Partition function of an Ising spin glass on a bipyramid over an 8-gon

Spins σ = ±1 on sites a to j have H = −ΣJσσ′ over 24 bonds.
J = 1: ae, af, ag, ai, bc, cd, cj, ef, ej, fj, gj, hi
J = −1: ab, ac, ad, ah, bi, bj, de, dj, fg, gh, hj, ij
Bound ln Z at kT = 2.

Bounds are rounded outwards (lower ones down, upper ones up), and the gaps between them come from the printed numbers.

As a trial state, keep only the tree ab, ae, bc, bi, de, ef, ej, gh, hj. Correlations multiply along it, with t = tanh(1/2) = 0.4621, so the other bonds' J⟨σσ⟩ are: ac via b, t²; ad via e, t²; af via e, t²; ag via ejh, t⁴; ah via ej, t³; ai via b, t²; bj via ae, t³; cd via bae, t⁴; cj via bae, −t⁴; dj via e, t²; fg via ejh, −t⁴; fj via e, t²; gj via h, t²; hi via jeab, −t⁵; ij via bae, −t⁴. Gibbs–Bogoliubov adds (7t² + 2t³ − t⁴ − t⁵)/T to 10 ln 2 + 9 ln cosh(1/2), so ln Z ≥ 8.825. Retuning the tree's correlations gives 9.920, with ae moving most, to 0.98.

If a random tree contains each bond with probability ρ, then H is the mean of tree models with couplings J/ρ, and convexity bounds ln Z from above. With the three trees
ad, af, ai, bj, cd, ej, fg, hi, hj
ad, ag, bc, bi, cj, de, ef, ej, gh
ab, ac, ae, ah, dj, fj, gj, hi, ij
equally likely, ln Z ≤ 10 ln 2 + 7 ln cosh(3/2) + 2 ln cosh(3/4) ≤ 13.437. Over all 150,528 spanning trees, ρ is the effective resistance: 59/168 on ab, ac, ad, ae, af, ag, ah, ai, bj, cj, dj, ej, fj, gj, hj, ij; 71/168 on bc, bi, cd, de, ef, fg, gh, hi. That gives 13.314.

Any n sites can hold Σρ ≤ n − 1, and within that limit the best ρ evens out |J|/ρ. The densest part is the whole graph, with Σ|J| = 24 for nine tree bonds. So ln Z ≤ 10 ln 2 + 9 ln cosh(4/3) ≤ 13.298, whatever the signs.

Splitting Z by the relative signs of some spins merges them into one, which feels the sum of their fields. Each line bounds one branch's ln Z with its own best ρ, after any constant ΣJσσ′/T among the merged spins.
a = j: field −2b − 2d + 2e + 2f + 2g − 2h; 9 ln 2 + 5 ln cosh(7/5) + 3 ln cosh(1) ≤ 11.3691
a = −j: field −2c + 2i; 9 ln 2 + 3 ln cosh(1) + 5 ln cosh(3/5) ≤ 8.3904
a = j = g: field −2b − 2d + 2e + f − 3h; 1 + 8 ln 2 + ln cosh(3/2) + 2 ln cosh(5/4) + 4 ln cosh(1) ≤ 10.408
a = j = −g: field −2b − 2d + 2e + 3f − h; −1 + 8 ln 2 + 3 ln cosh(3/2) + 2 ln cosh(1) + 2 ln cosh(3/4) ≤ 8.496
a = −j = g: field −2c − f − h + 2i; 8 ln 2 + 4 ln cosh(1) + 3 ln cosh(2/3) ≤ 7.903
a = −j = −g: field −2c + f + h + 2i; 8 ln 2 + 4 ln cosh(1) + 3 ln cosh(2/3) ≤ 7.903
a = j = g = i: field −3b − 2d + 2e + f − 2h; 1 + 7 ln 2 + ln cosh(3/2) + 2 ln cosh(5/4) + 3 ln cosh(1) ≤ 9.2803
a = j = g = −i: field −b − 2d + 2e + f − 4h; 1 + 7 ln 2 + ln cosh(2) + 2 ln cosh(5/4) + ln cosh(1) + 2 ln cosh(3/4) ≤ 9.3989
a = j = −g = i: field −3b − 2d + 2e + 3f; −1 + 7 ln 2 + 4 ln cosh(3/2) + ln cosh(1) ≤ 7.7076
a = j = −g = −i: field −b − 2d + 2e + 3f − 2h; −1 + 7 ln 2 + 3 ln cosh(3/2) + ln cosh(1) + 2 ln cosh(3/4) ≤ 7.3687
a = −j = g = i: field −b − 2c − f; 1 + 7 ln 2 + 2 ln cosh(1) + 3 ln cosh(2/3) ≤ 7.3421
a = −j = g = −i: field b − 2c − f − 2h; −1 + 7 ln 2 + 3 ln cosh(1) + 3 ln cosh(2/3) ≤ 5.7759
a = −j = −g = i: field −b − 2c + f + 2h; 1 + 7 ln 2 + 3 ln cosh(1) + 3 ln cosh(2/3) ≤ 7.7759
a = −j = −g = −i: field b − 2c + f; −1 + 7 ln 2 + 2 ln cosh(1) + 3 ln cosh(2/3) ≤ 5.3421
The table sums Z over these branches and those of further splits, giving each its own retuned tree for the lower bound. The spins are picked greedily for the upper bound, in an untimed search. Gaps are relative to ln Z − 10 ln 2, which by enumeration is 3.280.
spins merged | ln Z ≥ | ln Z ≤ | gap | time
aj | 10.061 | 11.419 | 41% | 0.07 s
ajg | 10.093 | 10.679 | 18% | 0.1 s
ajgi | 10.149 | 10.344 | 5.9% | 0.2 s
ajgic | 10.187 | 10.272 | 2.6% | 0.3 s
ajgice | 10.211 | 10.212 | 0.030% | 0.05 s

Of 16 rings of 3 bonds, afg, ahi, bcj, bij, cdj and fgj are frustrated; of 44 rings of 4 bonds, 20 are frustrated. Enumeration gives the levels −16 (×4), −12 (×22), −8 (×80), −4 (×226), … and ln Z = 10.211. Bethe's choice ρ = 1 gives 9.814, which the bounds already show to be too low. At other temperatures, without branching, ln Z is bounded as follows.
T | tree ≥ | exact | reweighted ≤
8 | 7.01 | 7.13 | 7.43
4 | 7.41 | 7.75 | 8.80
1 | 17.44 | 17.49 | 24.74
1/2 | 33.38 | 33.39 | 48.70